Choosing operators to bound an ionization energy: 6 electrons in 5 orbitals of formyl fluoride with its C–H bond stretched to 1.45 Å

Formyl fluoride (CHFO, SMILES O=CF), with its C–H bond stretched from 1.10 to 1.45 Å. Bond lengths in Å: C–F 1.34. We keep 6 electrons in 5 localized RHF/def2-SVP orbitals, and freeze the other 18. Filled in the mean field: 1 = σ(C–F), 2 = σ(C–H), 3 = p(O). Empty: 4 = σ*(C–H), 5 = σ*(C–F).

Let a_p and b_p remove an up and a down electron from orbital p, and E_pq = a_p†a_q + b_p†b_q. Then H = Σ h_pq E_pq + ½ Σ (pq|rs) (E_pq E_rs − δ_qr E_ps) is defined by these rounded integrals, with h_pq = h_qp and (pq|rs) = (qp|rs) = (rs|pq). Any others are set to zero. That can drop small repulsion integrals, apart from their mean field, which we add to h. With that and the rounding, this H is only a model of the active space. Energies are in millihartree.
h11 = −3520, h22 = −2606, h33 = −2502, h44 = −2047, h55 = −2265, h12 = −167, h13 = 91, h14 = 38, h15 = −65, h23 = −105, h24 = −349, h25 = −32, h34 = 5, h35 = 89, h45 = −47
(11|11) = 945, (11|22) = 371, (11|33) = 308, (11|44) = 377, (11|55) = 707, (22|22) = 614, (22|33) = 298, (22|44) = 569, (22|55) = 409, (33|33) = 727, (33|44) = 312, (33|55) = 392, (44|44) = 574, (44|55) = 412, (55|55) = 650
(12|12) = 10, (14|14) = 18, (15|15) = 171, (23|23) = 7, (24|24) = 158, (25|25) = 22, (34|34) = 24, (35|35) = 47, (45|45) = 30
(11|12) = 29, (11|13) = 14, (11|14) = −58, (11|15) = −140, (11|23) = 6, (11|24) = 97, (11|25) = 44, (11|34) = 6, (11|35) = −73, (11|45) = 62, (22|13) = −8, (22|14) = 32, (22|15) = 60, (22|23) = −6, (22|24) = 34, (22|25) = −13, (22|34) = 41, (22|35) = −33, (33|14) = −11, (33|15) = 48, (33|23) = 27, (33|24) = 61, (33|25) = −16, (33|34) = −75, (33|35) = 97, (33|45) = −54, (44|13) = −7, (44|14) = 30, (44|15) = 53, (44|23) = −7, (44|25) = −10, (44|34) = 40, (44|35) = −27, (55|12) = 22, (55|14) = −31, (55|15) = −19, (55|23) = 17, (55|24) = 120, (55|25) = 19, (55|35) = −51, (55|45) = 18
(12|15) = 11, (12|24) = 22, (12|25) = 11, (12|45) = 9, (13|15) = −25, (13|24) = −8, (13|45) = 6, (14|15) = 36, (14|24) = −9, (15|23) = 6, (15|24) = 31, (15|25) = −6, (15|34) = 6, (15|45) = −29, (23|24) = 23, (23|45) = −8, (24|34) = −10, (24|35) = −15, (24|45) = −6, (25|45) = 21, (34|35) = −28, (35|45) = −11

Let E₁ be the lowest energy of this finite-basis H for 6 electrons with total spin 0 (sector 1), and E₂ that for 5 electrons with total spin 1/2 (sector 2), in the same orbitals. To bound E₂ − E₁ we need both energies from both sides. ⟨H⟩ is linear in the moments γ_pq = ⟨E_pq⟩ and Γ(pq|rs) = ⟨E_pq E_rs⟩ − δ_qr γ_ps, the spin-free one- and two-electron reduced density matrices (RDMs). As H is real, we can take the state to be real, with γ_pq = γ_qp and Γ(pq|rs) = Γ(rs|pq) = Γ(qp|sr). Minimizing ⟨H⟩ over all values of the moments that meet a chosen set of necessary conditions is a semidefinite program, and gives a lower bound (the variational 2-RDM method, or bootstrap).

Our operators are the excitations E_pq, the triplet excitations M_pq = √6 b_p†a_q, the singlet pairs S_pq = b_q a_p + b_p a_q, the triplet pairs T_pq = √6 a_q a_p, the hole pairs S† and T†, and c_p = √2 a_p and c†. The square roots only clear fractions. Averaging a state over all directions of its spin leaves γ and Γ unchanged, so we always do so, for trial states too. Then γ and Γ determine the averages of our operators' products. Normal ordering gives
⟨E_pq†E_rs⟩ = δ_pr γ_qs + Γ(qp|rs)
⟨M_pq†M_rs⟩ = 3δ_pr γ_qs − Γ(qp|rs) − 2Γ(qs|rp)
⟨S_pq†S_rs⟩ = Γ(pr|qs) + Γ(ps|qr)
⟨T_pq†T_rs⟩ = Γ(pr|qs) − Γ(ps|qr)
For holes, add 2δ_pq w_rs + 2δ_rs w_pq − δ_ps w_rq − δ_rq w_ps to each Γ(pq|rs), where w = δ − γ.

The N-representability conditions that we impose are:
- Sum rules, two for the number of electrons and one for the total spin: in sector 1, Σ γ_pp = 6, Σ_r Γ(pq|rr) = 5γ_pq and Σ_r Γ(pr|rq) = −γ_pq, and in sector 2, Σ γ_pp = 5, Σ_r Γ(pq|rr) = 4γ_pq and Σ Γ(pq|qp) = −4.
- Box bounds: 0 ≤ γ_pp ≤ 2, 0 ≤ Γ(pp|qq) ≤ 4, and any other γ is within ±1 and Γ within ±2.
- ⟨A†A⟩ ≥ 0 for each single operator A above.
- The square O†O has ⟨O†O⟩ ≥ 0 for every real combination O of the operators in a chosen basis, so that their moment matrix ⟨A†B⟩ is positive semidefinite. It has a block for each type of operator, and the constant 1 counts as type E. Complete blocks give the P (S, T), Q (S†, T†) and G (E, M) conditions.

This H is small enough to diagonalize, so we do that first. To make a trial state for each sector, we take the main kets of its exact lowest state, and optimize and round their amplitudes. Each trial state, which we don't normalize, gives an upper bound. In its kets, pq creates the singlet pair a_p†b_q† + a_q†b_p†, pp creates a_p†b_p†, and a lone p creates a_p†.
ψ₁ = 500|11 22 33⟩ − 72|11 33 44⟩ − 34|22 33 55⟩ − 12|11 22 55⟩ − 11|11 23 44⟩ − 9|12 33 44⟩ − 8|11 22 44⟩ + 8|11 22 45⟩ − 8|22 33 45⟩ − 6|15 24 33⟩ + 5|33 44 55⟩ − 4|11 24 33⟩ + 4|11 24 35⟩ − 4|11 33 55⟩ − 4|22 33 44⟩ − 3|12 33 55⟩ + 3|15 22 33⟩ − 2|11 33 45⟩ + 2|11 44 55⟩ + 2|13 22 55⟩ − 2|15 22 34⟩ + |11 24 55⟩ + |13 22 44⟩ + |14 33 55⟩ + |24 33 55⟩ + |25 33 44⟩
Its energy is U₁ ≈ −11137.219, and its correlation energy, counted from its first ket, is 41. The orbitals hold 1.99, 1.96, 2.00, 0.05 and 0.01 electrons, each rounded separately.

ψ₂ = 100|11 22 3⟩ − 51|11 33 2⟩ + 22|22 33 1⟩ − 12|11 44 3⟩ + 10|11 22 5⟩ − 8|11 22 4⟩ − 7|22 55 3⟩ + 5|11 24 3⟩ − 4|11 25 3⟩ + 4|15 22 3⟩ − 3|11 34 2⟩ − 3|22 33 5⟩ + 3|33 55 2⟩ + 2|11 33 4⟩ − 2|11 45 2⟩ + 2|11 55 2⟩ − 2|14 22 3⟩ − 2|14 33 2⟩ − 2|15 33 2⟩ − 2|33 44 1⟩ − |11 44 5⟩ − |12 44 3⟩ − |15 24 3⟩ + |15 33 4⟩ − |15 44 3⟩ − |22 45 3⟩ + |22 55 4⟩ + |33 45 2⟩ + |44 55 3⟩
Its energy is U₂ ≈ −10646.317, and its correlation energy, counted from the determinant of its most occupied natural orbitals, is 40. The orbitals hold 1.95, 1.77, 1.22, 0.04 and 0.02 electrons. We also solve each sector with complete blocks beforehand, and use those bounds and the exact energies to decide when to stop.

Each sector's gap is its U minus its lower bound, a gain is a rise of that bound, and the window on E₂ − E₁ is the sum of the two gaps. We use one basis for both sectors. We start with the operators that come nearest to annihilating ψ₁:
Block E: all but the constant, E11, E22, E33, E41, E42, E43, E51, E52 and E53
Block M: all but M41, M42, M43, M51, M52 and M53
Block S: all but S11, S12, S13, S22, S23 and S33
Block S†: all but S22†, S25†, S44†, S45† and S55†
Block T: all but T12, T13 and T23
Block T†: all but T25† and T45†
Block c: c4, c5
Block c†: c1†, c2†, c3†
The bounds are then −12546 and −12086.

At each step we look for single operators or groups of up to three that would rule out either sector's minimizer, and shortlist them by cheap estimates that use the trial states. We try each candidate by solving both sectors again, and keep the one that narrows the window most per operator. Those that we show or work through are picked afterwards: the winner, the best for each sector alone, and a sample that favours the better ones. We give each with the lowest eigenvalue that its block would have at each sector's minimizer. It can gain only where that is negative. Choices are made before rounding, and ties or very near ties are broken arbitrarily. Gains, losses and computed bounds follow from the rounded gaps, so a very small gain or loss shows as zero. Moments, matrix entries, weights and other diagnostics are each rounded from unrounded values, so they can disagree in the last digits, or show as zero when small. Numbers are computed in floating point unless they are called proved. Proved bounds are rounded outwards, and their differences come from the printed numbers. By the minimizer we mean the optimal moments, taken near their analytic centre if they aren't unique.

Step 1. The gaps are 1409 and 1440. We try 21 candidates, and show 9.
The minimizer in sector 1 has Γ(14|15) = −2 (−0.03 in ψ₁; coefficient 72 in ⟨H⟩, counting every term with this moment), Γ(15|15) = −2 (−0.13 in ψ₁; coefficient 171 in ⟨H⟩), γ11 = 2, γ44 = 0, γ45 = 0, γ55 = 0, Γ(14|41) = 0, Γ(14|51) = 0 and Γ(15|51) = 0. For O = E14 + E15 + E51,
⟨O†O⟩ = [γ44 + Γ(14|41)] + [γ55 + Γ(15|51)] + [γ11 + Γ(15|51)] + 2[γ45 + Γ(14|51)] + 2Γ(14|15) + 2Γ(15|15) = 0.00 + 0.00 + 2.00 + 0.00 − 4.00 − 4.00 = −6.00, against 1.7 in ψ₁.
add | eigenvalue in sector 1 | in sector 2 | gain in sector 1 | in sector 2
E22, E53 | −4.6 | −2.9 | 263 | 270
E43 | −3.5 | −3.4 | 224 | 214
E51 | −3.7 | −3.6 | 629 | 601
M51 | −8.6 | −8.3 | 496 | 473
S11 | −5.2 | −5.3 | 499 | 490
S22 | −4.3 | −4.4 | 334 | 338
S22†, S44†, S55† | −10 | −10 | 942 | 903
T12, T13, T23 | −3.8 | −1.9 | 6 | 8
T13, T23 | −3.4 | −1.6 | 6 | 7
We keep E51, which moves an electron from σ(C–F) to σ*(C–F).

The dual solution is a certificate: it writes ⟨H⟩ as the bound plus nonnegative terms, such as weighted squares. A term's slack is its value in ψ, so the slacks add up to the gap and show where the bound, or ψ, falls short. In a tight certificate, an operator's square can therefore have a large weight only if the operator nearly annihilates ψ. A certificate's split into squares isn't unique, so squares that we quote in different places can come from different splits.

Step 2. The gaps are 780 and 839. We try 19 candidates, and show 8.
The minimizer in sector 2 has Γ(34|35) = 2 (0.02 in ψ₂; coefficient −56 in ⟨H⟩), Γ(33|33) = 0.38, Γ(44|55) = 0.11 and Γ(45|54) = −0.06. For O = S45 − 0.9 S33,
⟨O†O⟩ = [Γ(44|55) + Γ(45|54)] + 1.62Γ(33|33) − 3.6Γ(34|35) = 0.05 + 0.62 − 7.20 = −6.53, against 0.69 in ψ₂.
add | eigenvalue 1 | eigenvalue 2 | gain 1 | gain 2
E42 | −3.4 | −3.2 | 410 | 407
M42 | −9.2 | −8.4 | 358 | 348
M43 | −10 | −9.5 | 225 | 222
M53 | −6.7 | −7.0 | 201 | 194
S12 | −3.3 | −3.2 | 37 | 39
S33 | −5.5 | −6.5 | 246 | 257
S55† | −2.5 | −2.6 | 101 | 107
c2, c3 | −0.72 | −0.036 | 3 | 0
We keep E42, which moves an electron from σ(C–H) to σ*(C–H). To see why E24 and E42 go together, note that E24|11 33 44⟩ = E42|11 22 33⟩. These kets have amplitudes −72 and 500 in ψ₁, so they cancel in E24 + 0.14 E42. Its square averages to 0.0036 in ψ₁, against 0.044 for E24 alone. The new certificate in sector 1 has E42 in the square of E24 + 0.28 E42 + 0.2 E15 − 0.19 E35 + …, with weight 279, and its cross terms with E42 supply all of the coefficient 158 of Γ(24|24) in ⟨H⟩.

Step 3. The gaps are 370 and 432. We try 18 candidates, and show 8.
The minimizer in sector 2 has Γ(25|25) = −2 (0.00 in ψ₂; coefficient 22 in ⟨H⟩), γ22 = 1.71, γ55 = 0.08 and Γ(25|52) = −0.06. For O = E25 + 0.7 E52,
⟨O†O⟩ = [γ55 + Γ(25|52)] + 0.49[γ22 + Γ(25|52)] + 1.4Γ(25|25) = 0.02 + 0.81 − 2.80 = −1.97, against 0.87 in ψ₂.
add | eigenvalue 1 | eigenvalue 2 | gain 1 | gain 2
E41 | −1.3 | −1.3 | 39 | 39
E43 | −2.0 | −2.3 | 151 | 150
E52 | −1.2 | −1.4 | 40 | 44
E53 | −2.0 | −2.3 | 193 | 190
M52 | −3.8 | −4.1 | 43 | 45
M53 | −6.0 | −6.8 | 196 | 193
S11 | −2.6 | −2.6 | 44 | 55
S33 | −5.2 | −6.5 | 239 | 257
We keep S33, which takes a singlet pair from p(O).

Step 4. The gaps are 130.7 and 175.1. We try 16 candidates, and show 5.
The minimizer in sector 2 has Γ(25|25) = −2 (0.00 in ψ₂; coefficient 22 in ⟨H⟩), Γ(22|22) = 1.42 and Γ(55|55) = 0.04. For O = S55 + 0.7 S22,
⟨O†O⟩ = 2Γ(55|55) + 0.98Γ(22|22) + 2.8Γ(25|25) = 0.08 + 1.39 − 5.60 = −4.13, against 1.6 in ψ₂.
add | eigenvalue 1 | eigenvalue 2 | gain 1 | gain 2
E41 | −1.3 | −1.3 | 39.4 | 39.6
M51 | −0.18 | −0.27 | 9.1 | 14.6
S22 | −2.7 | −3.0 | 57.1 | 69.6
S44† | −2.6 | −2.7 | 35.7 | 36.5
T25† | −0.036 | −0.075 | 3.1 | 4.9
We keep S22, which takes a singlet pair from σ(C–H). The new certificate in sector 2 has S22 in the square of S44 − 0.81 S24 + 0.33 S22 + 0.18 S55 + …, with weight 94, and its cross terms with S22 supply all of the coefficient 22 of Γ(25|25) in ⟨H⟩.

Step 5. The gaps are 73.6 and 105.5. We try 18 candidates, and show 7.
Sector 2. The off-diagonal moments that lower the minimizer's energy most, relative to ψ₂, are γ24 = 0.16 (0.08 in ψ₂; coefficient −698 in ⟨H⟩), Γ(11|15) = 0.23 (0.07 in ψ₂; coefficient −280 in ⟨H⟩), Γ(15|15) = −0.36 (−0.13 in ψ₂; coefficient 171 in ⟨H⟩) and Γ(14|14) = −2 (0.00 in ψ₂; coefficient 18 in ⟨H⟩).
The minimizer in sector 2 has Γ(14|14) = −2 (0.00 in ψ₂; coefficient 18 in ⟨H⟩), Γ(11|11) = 1.81 and Γ(44|44) = 0.08. For O = S44 + 0.7 S11,
⟨O†O⟩ = 2Γ(44|44) + 0.98Γ(11|11) + 2.8Γ(14|14) = 0.16 + 1.77 − 5.60 = −3.67, against 1.9 in ψ₂.
add | eigenvalue 1 | eigenvalue 2 | gain 1 | gain 2
E22 | −0.014 | −0.20 | 1.0 | 10.8
E33 | −0.015 | −0.22 | 1.0 | 8.9
E41 | −1.3 | −1.3 | 38.6 | 38.4
S11 | −2.5 | −2.6 | 46.3 | 51.0
S22† | −0.010 | −0.12 | 0.3 | 2.8
S44† | −2.5 | −2.6 | 36.2 | 35.5
T12, T23 | −0.011 | −0.025 | 0.2 | 0.2
We keep S11, which takes a singlet pair from σ(C–F).

Step 6. The gaps are 27.28 and 54.5. We try 22 candidates, and show 10.
Sector 2. Terms with most slack, taking at most one from each block: the square of E35 − 0.93 E24 + 0.84 E14 − 0.8 E15 + … with weight 31 has 10; the square of S55 + 0.68 S44 − 0.47 S15 + 0.31 S45 + … with weight 105 has 10; the square of M55 − 0.59 M12 + 0.42 M45 + 0.39 M24 + … with weight 50 has 2.7.
Sector 2. Off the diagonal, the energy is lowered most by γ24 = 0.13 (0.08 in ψ₂; coefficient −698 in ⟨H⟩), Γ(15|15) = −0.27 (−0.13 in ψ₂; coefficient 171 in ⟨H⟩), Γ(24|24) = −0.32 (−0.19 in ψ₂; coefficient 158 in ⟨H⟩) and Γ(11|15) = 0.13 (0.07 in ψ₂; coefficient −280 in ⟨H⟩).
The minimizer in sector 2 has Γ(15|15) = −0.27 (−0.13 in ψ₂; coefficient 171 in ⟨H⟩) and Γ(22|55) = 0.08 (0.04 in ψ₂). For A = M15, B = M25, C = M35 and D = M51,
⟨A†A⟩ = 3γ55 − 2Γ(11|55) − Γ(15|51) = 0.118
⟨A†B⟩ = −2Γ(12|55) − Γ(15|52) = 0.018, ⟨B†B⟩ = 3γ55 − 2Γ(22|55) − Γ(25|52) = 0.036
⟨A†C⟩ = −2Γ(13|55) − Γ(15|53) = −0.015, ⟨B†C⟩ = −2Γ(23|55) − Γ(25|53) = 0.033, ⟨C†C⟩ = 3γ55 − 2Γ(33|55) − Γ(35|53) = 0.09
⟨A†D⟩ = −3Γ(15|15) = 0.80, ⟨B†D⟩ = −3Γ(15|25) = −0.14, ⟨C†D⟩ = −3Γ(15|35) = 0.19, ⟨D†D⟩ = 3γ11 − 2Γ(11|55) − Γ(15|51) = 5.69
So O = A − 0.8B + 0.5C − 0.2D has ⟨O†O⟩ = −0.082, against 0.14 in ψ₂.
add | eigenvalue 1 | eigenvalue 2 | gain 1 | gain 2
E11, E22 | −0.045 | −0.14 | 6.73 | 20.6
E11, E22, E41 | −0.050 | −0.15 | 8.90 | 22.8
E22 | −0.018 | −0.14 | 1.31 | 8.2
E53 | −0.026 | −0.037 | 1.34 | 1.7
M42 | −0.052 | −0.17 | 1.17 | 4.6
M51 | −0.043 | −0.091 | 1.62 | 3.7
S23 | −0.030 | −0.43 | 1.10 | 10.9
S25† | −0.016 | −0.028 | 1.58 | 1.6
S45† | −0.081 | −0.063 | 6.48 | 1.5
S55† | −0.082 | −0.085 | 9.50 | 7.2
We keep S55†, which puts a singlet pair into σ*(C–F). Note that S11†|22 33 55⟩ = S55†|11 22 33⟩. These kets have amplitudes −34 and 500 in ψ₁, so they cancel in S11† + 0.068 S55†. Its square averages to 0.0023 in ψ₁, against 0.021 for S11† alone. The new certificate in sector 1 has S55† in the square of S11† + 0.36 S33† − 0.32 S15† + 0.1 S55† + …, with weight 186, and its cross terms with S55† supply 73 of the coefficient 171 of Γ(15|15) in ⟨H⟩.

Step 7. The gaps are 17.78 and 47.3. We try 21 candidates, and show 5.
The minimizer in sector 1 has Γ(34|35) = 0.14 (0.03 in ψ₁; coefficient −56 in ⟨H⟩) and Γ(33|33) = 1.964 (1.995 in ψ₁). For A = S33†, B = S11† and C = S45†,
⟨A†A⟩ = 4 − 4γ33 + 2Γ(33|33) = 0.008
⟨A†B⟩ = 2Γ(13|13) = 0.013, ⟨B†B⟩ = 4 − 4γ11 + 2Γ(11|11) = 0.03
⟨A†C⟩ = 2Γ(34|35) = 0.27, ⟨B†C⟩ = 2Γ(14|15) = −0.19, ⟨C†C⟩ = 2 − γ44 − γ55 + Γ(44|55) + Γ(45|54) = 1.93
So O = A − 0.6B − 0.2C has ⟨O†O⟩ = −0.073, against 0.045 in ψ₁.
add | eigenvalue 1 | eigenvalue 2 | gain 1 | gain 2
E53 | −0.015 | −0.023 | 1.04 | 1.3
M43 | −0.042 | −0.12 | 0.27 | 0.8
S23 | −0.040 | −0.46 | 1.61 | 12.5
S22† | −0.011 | −0.083 | 0.54 | 2.4
S45† | −0.068 | −0.073 | 5.65 | 2.3
We keep S23, which takes a singlet pair from σ(C–H) and p(O). The new certificate in sector 2 has S23 in the square of S15 − 0.63 S24 + 0.47 S35 − 0.2 S23 + …, with weight 120, and its cross terms with S23 supply 31 of the coefficient 82 of Γ(22|34) in ⟨H⟩.

Step 8. The gaps are 16.17 and 34.8. We try 23 candidates, and show 6.
The minimizer in sector 1 has Γ(34|35) = 0.13 (0.03 in ψ₁; coefficient −56 in ⟨H⟩) and Γ(33|33) = 1.970 (1.995 in ψ₁). For A = S33†, B = S11† and C = S45†,
⟨A†A⟩ = 4 − 4γ33 + 2Γ(33|33) = 0.008
⟨A†B⟩ = 2Γ(13|13) = 0.014, ⟨B†B⟩ = 4 − 4γ11 + 2Γ(11|11) = 0.03
⟨A†C⟩ = 2Γ(34|35) = 0.26, ⟨B†C⟩ = 2Γ(14|15) = −0.19, ⟨C†C⟩ = 2 − γ44 − γ55 + Γ(44|55) + Γ(45|54) = 1.94
So O = A − 0.6B − 0.2C has ⟨O†O⟩ = −0.070, against 0.045 in ψ₁.
add | eigenvalue 1 | eigenvalue 2 | gain 1 | gain 2
E11 | −0.0049 | −0.083 | 0.35 | 4.0
E11, E22 | −0.020 | −0.085 | 2.91 | 10.0
E33 | −0.0045 | −0.10 | 0.32 | 3.6
E53 | −0.015 | −0.021 | 1.15 | 1.0
M41, M42, M43 | −0.069 | −0.12 | 2.26 | 4.0
S45† | −0.060 | −0.030 | 6.06 | 1.6
We keep S45†, which puts a singlet pair into σ*(C–H) and σ*(C–F).

Step 9. The gaps are 10.11 and 33.2. We try 22 candidates, and show 8.
Sector 2. Terms with most slack: the square of E15 + 0.96 E24 − 0.78 E35 + 0.55 E34 + … with weight 59 has 5; the square of S44 + 0.74 S55 − 0.58 S24 − 0.48 S15 + … with weight 78 has 3.9.
Sector 2. Off the diagonal, the energy is lowered most by γ24 = 0.11 (0.08 in ψ₂; coefficient −698 in ⟨H⟩), Γ(24|24) = −0.28 (−0.19 in ψ₂; coefficient 158 in ⟨H⟩) and Γ(11|15) = 0.12 (0.07 in ψ₂; coefficient −280 in ⟨H⟩).
The minimizer in sector 1 has γ55 = 0.021 (0.013 in ψ₁) and γ12 = 0.017 (0.006 in ψ₁; coefficient −334 in ⟨H⟩). For A = S15† and B = S25†,
⟨A†A⟩ = 2 − γ11 − γ55 + Γ(11|55) + Γ(15|51) = 0.0027
⟨A†B⟩ = −γ12 + Γ(12|55) + Γ(15|52) = −0.022, ⟨B†B⟩ = 2 − γ22 − γ55 + Γ(22|55) + Γ(25|52) = 0.051
So O = A + 0.4B has ⟨O†O⟩ = −0.0067, against 0.0051 in ψ₁.
add | eigenvalue 1 | eigenvalue 2 | gain 1 | gain 2
1 | −0.0056 | −0.083 | 0.49 | 4.9
E52 | −0.0067 | −0.0070 | 0.45 | 0.2
E53 | −0.011 | −0.045 | 1.00 | 1.3
M41, M42, M51 | −0.052 | −0.12 | 2.11 | 4.0
M51 | −0.024 | −0.040 | 0.62 | 1.1
S12 | −0.035 | −0.072 | 2.13 | 4.2
S25† | −0.010 | −0.022 | 1.20 | 0.6
T45† | −0.0091 | −0.018 | 0.26 | 0.2
We keep S12, which takes a singlet pair from σ(C–F) and σ(C–H).

Step 10. The gaps are 7.98 and 29.00. We try 20 candidates, and show 7.
The minimizer in sector 2 has Γ(24|35) = 0.18 (0.02 in ψ₂; coefficient −30 in ⟨H⟩) and Γ(25|34) = −0.10 (0.01 in ψ₂; coefficient 0 in ⟨H⟩). For A = T45, B = T34, C = T25 and D = T23,
⟨A†A⟩ = Γ(44|55) − Γ(45|54) = 0.040
⟨A†B⟩ = Γ(34|45) − Γ(35|44) = 0.001, ⟨B†B⟩ = Γ(33|44) − Γ(34|43) = 0.049
⟨A†C⟩ = Γ(24|55) − Γ(25|54) = −0.010, ⟨B†C⟩ = Γ(23|54) − Γ(24|53) = 0.036, ⟨C†C⟩ = Γ(22|55) − Γ(25|52) = 0.091
⟨A†D⟩ = Γ(24|35) − Γ(25|34) = 0.286, ⟨B†D⟩ = Γ(23|34) − Γ(24|33) = −0.139, ⟨C†D⟩ = Γ(22|35) − Γ(23|52) = 0.163, ⟨D†D⟩ = Γ(22|33) − Γ(23|32) = 3.06
So O = A − 0.7B + 0.6C − 0.16D has ⟨O†O⟩ = −0.022, against 0.070 in ψ₂.
add | eigenvalue 1 | eigenvalue 2 | gain 1 | gain 2
1 | −0.0063 | −0.070 | 0.51 | 4.32
E11 | −0.0069 | −0.079 | 0.54 | 4.03
E22 | −0.0059 | −0.073 | 0.48 | 3.96
E52 | −0.0064 | −0.0026 | 0.18 | 0.15
E53 | −0.016 | −0.041 | 1.43 | 1.70
T23 | 0.0084 | −0.022 | 0.00 | 0.52
T25†, T45† | −0.019 | −0.021 | 1.45 | 0.69
We keep the constant.

Step 11. The gaps are 7.47 and 24.68. We try 22 candidates, and show 9.
Sector 2. Slack in each block or other part of the certificate, leaving out any that rounds to zero: single operators 2.1, E 6.4, M 3.9, S 5.4, S† 3.2, T 2.3, T† 1.4.
Sector 2. Terms with most slack: the square of E15 − 0.86 E35 + 0.85 E24 + 0.49 E34 + … with weight 68 has 3.9; the square of S55 + 0.98 S44 − 0.94 S15 − 0.28 S24 + … with weight 58 has 2.7.
The minimizer in sector 1 has Γ(25|34) = −0.10 (−0.02 in ψ₁; coefficient 0 in ⟨H⟩) and Γ(14|25) = 0.08 (0.02 in ψ₁; coefficient 0 in ⟨H⟩). For A = E14, B = E34 and C = E52,
⟨A†A⟩ = γ44 + Γ(14|41) = 0.0063
⟨A†B⟩ = Γ(14|43) = 0.0034, ⟨B†B⟩ = γ44 + Γ(34|43) = 0.0086
⟨A†C⟩ = Γ(14|25) = 0.076, ⟨B†C⟩ = Γ(25|34) = −0.097, ⟨C†C⟩ = γ22 + Γ(25|52) = 1.94
So O = A − B − 0.1C has ⟨O†O⟩ = −0.0071, against 0.014 in ψ₁.
add | eigenvalue 1 | eigenvalue 2 | gain 1 | gain 2
E11 | −0.0042 | −0.0059 | 0.83 | 0.68
E22 | −0.0034 | −0.019 | 0.47 | 3.85
E43 | −0.012 | −0.013 | 0.96 | 0.42
E52 | −0.0059 | −0.0033 | 0.15 | 0.29
E53 | −0.015 | −0.038 | 1.36 | 1.74
M43 | −0.0010 | −0.028 | 0.02 | 0.83
M51 | −0.011 | −0.023 | 0.26 | 0.46
S22†, S44† | −0.050 | −0.093 | 2.33 | 5.13
T12, T13, T23 | 0.0010 | −0.026 | 0.00 | 0.99
We keep E22, which counts the electrons in σ(C–H).

Step 12. The gaps are 7.00 and 20.83. We try 21 candidates, and show 4.
Sector 1. Slack by part: E 2.8, M 1.5, S 1.1, S† 1.3, T† 0.3.
Sector 1. Terms with most slack: the square of E24 − 0.83 E15 + 0.57 E35 + 0.85 + … with weight 86 has 0.9; the square of S44 + 0.63 S55 + 0.16 S22 − 0.13 S45 + … with weight 101 has 0.8.
Sector 1. Off the diagonal, the energy is lowered most by Γ(11|15) = 0.021 (0.012 in ψ₁; coefficient −280 in ⟨H⟩), Γ(24|35) = 0.10 (0.03 in ψ₁; coefficient −30 in ⟨H⟩), Γ(34|35) = 0.07 (0.03 in ψ₁; coefficient −56 in ⟨H⟩) and Γ(15|15) = −0.146 (−0.135 in ψ₁; coefficient 171 in ⟨H⟩).
The minimizer in sector 1 has Γ(25|34) = −0.09 (−0.02 in ψ₁; coefficient 0 in ⟨H⟩) and Γ(15|34) = −0.09 (−0.02 in ψ₁; coefficient 12 in ⟨H⟩). For A = E25, B = E15 and C = E43,
⟨A†A⟩ = γ55 + Γ(25|52) = 0.0026
⟨A†B⟩ = Γ(15|52) = −0.0007, ⟨B†B⟩ = γ55 + Γ(15|51) = 0.014
⟨A†C⟩ = Γ(25|34) = −0.093, ⟨B†C⟩ = Γ(15|34) = −0.09, ⟨C†C⟩ = γ33 + Γ(34|43) = 1.94
So O = A + 0.4B + 0.07C has ⟨O†O⟩ = −0.0043, against 0.0084 in ψ₁.
add | eigenvalue 1 | eigenvalue 2 | gain 1 | gain 2
E11 | −0.0038 | −0.015 | 0.56 | 2.23
E43 | −0.012 | −0.017 | 0.87 | 1.07
E53 | −0.013 | −0.032 | 1.25 | 1.99
M52 | −0.0034 | −0.0049 | 0.04 | 0.19
We keep E53, which moves an electron from p(O) to σ*(C–F).

Step 13. The gaps are 5.75 and 18.84. We try 23 candidates, and show 9.
Sector 2. Off the diagonal, the energy is lowered most by Γ(15|15) = −0.18 (−0.13 in ψ₂; coefficient 171 in ⟨H⟩), Γ(24|24) = −0.23 (−0.19 in ψ₂; coefficient 158 in ⟨H⟩), Γ(11|24) = 0.12 (0.16 in ψ₂; coefficient 194 in ⟨H⟩) and Γ(33|35) = −0.051 (−0.023 in ψ₂; coefficient 194 in ⟨H⟩).
The minimizer in sector 2 has Γ(22|22) = 1.509 (1.57 in ψ₂), γ22 = 1.754, γ44 = 0.05, Γ(24|24) = −0.23 and Γ(44|44) = 0.04. For O = S22† + 0.1 S44†,
⟨O†O⟩ = [4 − 4γ22 + 2Γ(22|22)] + 0.01[4 − 4γ44 + 2Γ(44|44)] + 0.4Γ(24|24) = 0.002 + 0.039 − 0.092 = −0.051, against 0.011 in ψ₂.
add | eigenvalue 1 | eigenvalue 2 | gain 1 | gain 2
E11 | −0.0035 | −0.015 | 0.54 | 1.92
E33 | −0.0017 | −0.0070 | 0.54 | 1.92
E52 | −0.0029 | −0.0030 | 0.15 | 0.29
M42, M43 | −0.023 | −0.037 | 0.32 | 1.21
M42, M43, M51 | −0.026 | −0.042 | 0.43 | 1.68
M51 | −0.0031 | −0.012 | 0.06 | 0.40
S22†, S44† | −0.044 | −0.087 | 1.79 | 1.96
T12 | 0.0043 | −0.0050 | 0.00 | 0.25
T25† | −0.010 | −0.0082 | 0.86 | 0.59
We keep E11, which counts the electrons in σ(C–F). Note that E22|11 22 3⟩ = E11|11 22 3⟩. So this ket of ψ₂ is annihilated by E22 − E11. Its square averages to 0.30 in ψ₂, against 3.3 for E22 alone. The new certificate in sector 2 has E11 in the square of E11 + 0.71 E55 − 0.53 E22 + 0.43 E25 − 0.9 + …, with weight 100, and its cross terms with E11 supply 85 of the coefficient 88 of Γ(11|25) in ⟨H⟩.

Step 14. The gaps are 5.21 and 16.92. We try 24 candidates, and show 8.
The minimizer in sector 1 has Γ(14|15) = −0.043 (−0.031 in ψ₁; coefficient 72 in ⟨H⟩) and Γ(14|14) = −0.047 (−0.016 in ψ₁; coefficient 18 in ⟨H⟩). For A = E15, B = E14, C = E51 and D = E41,
⟨A†A⟩ = γ55 + Γ(15|51) = 0.01291
⟨A†B⟩ = γ45 + Γ(14|51) = 0.00064, ⟨B†B⟩ = γ44 + Γ(14|41) = 0.0057
⟨A†C⟩ = Γ(15|15) = −0.1408, ⟨B†C⟩ = Γ(14|15) = −0.0431, ⟨C†C⟩ = γ11 + Γ(15|51) = 1.98
⟨A†D⟩ = Γ(14|15) = −0.043, ⟨B†D⟩ = Γ(14|14) = −0.047, ⟨C†D⟩ = Γ(14|51) = 0.00, ⟨D†D⟩ = γ11 + Γ(14|41) = 1.94
So O = A + 0.8B + 0.09C + 0.04D has ⟨O†O⟩ = −0.0013, against 0.0020 in ψ₁.
add | eigenvalue 1 | eigenvalue 2 | gain 1 | gain 2
E41 | −0.0053 | −0.0038 | 0.79 | 0.69
M42 | −0.012 | −0.033 | 0.04 | 0.94
M42, M53 | −0.018 | −0.040 | 0.13 | 1.23
S22† | −0.0079 | −0.019 | 0.15 | 0.13
S22†, S44† | −0.050 | −0.060 | 1.54 | 1.69
S25† | −0.0024 | −0.0019 | 0.12 | 0.09
S44† | −0.010 | −0.0076 | 0.68 | 0.39
T12, T13 | 0.0058 | −0.0067 | 0.00 | 0.29
We keep S22† and S44†. Note that S22†|11 44 3⟩ = S44†|11 22 3⟩. These kets have amplitudes −12 and 100 in ψ₂, so they cancel in S22† + 0.12 S44†. Its square averages to 0.013 in ψ₂, against 0.046 for S22† alone. The new certificate in sector 2 has S44† in the square of S22† + 0.35 S15† + 0.31 S11† + 0.13 S44† + …, with weight 57, and its cross terms with S44† supply 31 of the coefficient 158 of Γ(24|24) in ⟨H⟩.

Step 15. The gaps are 3.67 and 15.23. We try 22 candidates, and show 8.
Sector 1. Slack by part: E 1.56, M 0.81, S 0.35, S† 0.76, T† 0.19.
The minimizer in sector 2 has Γ(24|24) = −0.24 (−0.19 in ψ₂; coefficient 158 in ⟨H⟩) and Γ(15|15) = −0.17 (−0.13 in ψ₂; coefficient 171 in ⟨H⟩). For A = M15, B = M24, C = M42 and D = M51,
⟨A†A⟩ = 3γ55 − 2Γ(11|55) − Γ(15|51) = 0.049
⟨A†B⟩ = −2Γ(12|45) − Γ(15|42) = −0.0018, ⟨B†B⟩ = 3γ44 − 2Γ(22|44) − Γ(24|42) = 0.102
⟨A†C⟩ = −2Γ(14|25) − Γ(15|24) = 0.070, ⟨B†C⟩ = −3Γ(24|24) = 0.706, ⟨C†C⟩ = 3γ22 − 2Γ(22|44) − Γ(24|42) = 5.23
⟨A†D⟩ = −3Γ(15|15) = 0.496, ⟨B†D⟩ = −2Γ(14|25) − Γ(15|24) = 0.070, ⟨C†D⟩ = −2Γ(12|45) − Γ(15|42) = 0.00, ⟨D†D⟩ = 3γ11 − 2Γ(11|55) − Γ(15|51) = 5.78
So O = A + B − 0.14C − 0.1D has ⟨O†O⟩ = −0.023, against 0.031 in ψ₂.
add | eigenvalue 1 | eigenvalue 2 | gain 1 | gain 2
E41 | −0.0040 | −0.0021 | 0.74 | 0.38
E41, E43 | −0.0066 | −0.0080 | 1.32 | 1.23
E43 | −0.0049 | −0.0053 | 0.62 | 0.58
E52 | −0.0023 | −0.0030 | 0.22 | 0.66
M42, M51 | −0.0084 | −0.037 | 0.13 | 1.13
M52 | −0.0011 | −0.0043 | 0.02 | 0.22
S13 | −0.0010 | −0.034 | 0.05 | 0.71
T25† | −0.0057 | −0.0036 | 0.58 | 0.23
We keep E41 and E43.

With 17 operators added, the gaps are 2.354 and 14.00. We stop here to keep the program small. Complete blocks would leave 0.952 and 10.60. This is what each of the earlier choices is now worth:
operators | loss in sector 1 if removed | in sector 2
E51 | 5.38 | 6.32
E42 | 12.99 | 10.59
S33 | 0.233 | 0.57
S22 | 0.536 | 5.76
S11 | 0.475 | 0.77
S55† | 4.43 | 3.67
S23 | 0.048 | 1.58
S45† | 2.98 | 1.34
S12 | 0.204 | 1.31
1 | 0.050 | 0.86
E22 | 0.181 | 1.70
E53 | 0.65 | 1.57
E11 | 0.394 | 1.94
S22†, S44† | 1.54 | 1.36

The sum-of-squares certificate for the conditions that we chose, rounded to rational numbers and verified in exact arithmetic, proves E₁ ≥ −11139.574. These are some of its main squares:
weight | operator | slack
477 | E15 − 0.2 E35 + 0.1 E14 + 0.14 + … | 0.16
310 | S11† − 0.24 S15† + 0.11 S13† − 0.09 S35† + … | 0.04
278 | E24 − 0.22 E44 − 0.18 E22 + 0.19 + … | 0.15
112 | S22† + 0.15 S44† − 0.1 S23† + 0.08 S15† + … | 0.11
Since E15 puts an electron into the nearly full σ(C–F), it nearly annihilates ψ₁, and its square averages to only 0.011 there.

The sum-of-squares certificate for the conditions that we chose, rounded to rational numbers and verified in exact arithmetic, proves E₂ ≥ −10660.32. These are some of its main squares:
weight | operator | slack
148 | E11 + 0.8 E55 − 0.54 E35 − 2.17 + … | 1.4
114 | E22 + 0.78 E44 − 0.41 E23 − 1.74 + … | 0.6
114 | S44 − 0.63 S24 + 0.24 S34 + 0.21 S22 + … | 0.5
59 | T15† + 0.31 T24† + 0.29 T14† − 0.22 T13† + … | 0.4
Note that S44|11 44 3⟩ = S22|11 22 3⟩. These kets have amplitudes −12 and 100 in ψ₂, so they cancel in S44 + 0.12 S22. Its square averages to 0.0012 in ψ₂, against 0.045 for S44 alone.

With the trial states, we have proved −11139.58 ≤ E₁ ≤ −11137.21 and −10660.32 ≤ E₂ ≤ −10646.31, and so 476.89 ≤ E₂ − E₁ ≤ 493.27. In particular, sector 1 is the lower. This holds for this rounded H, and is not a bound for the real molecule. Our earlier diagonalization gave E₂ − E₁ ≈ 489.43.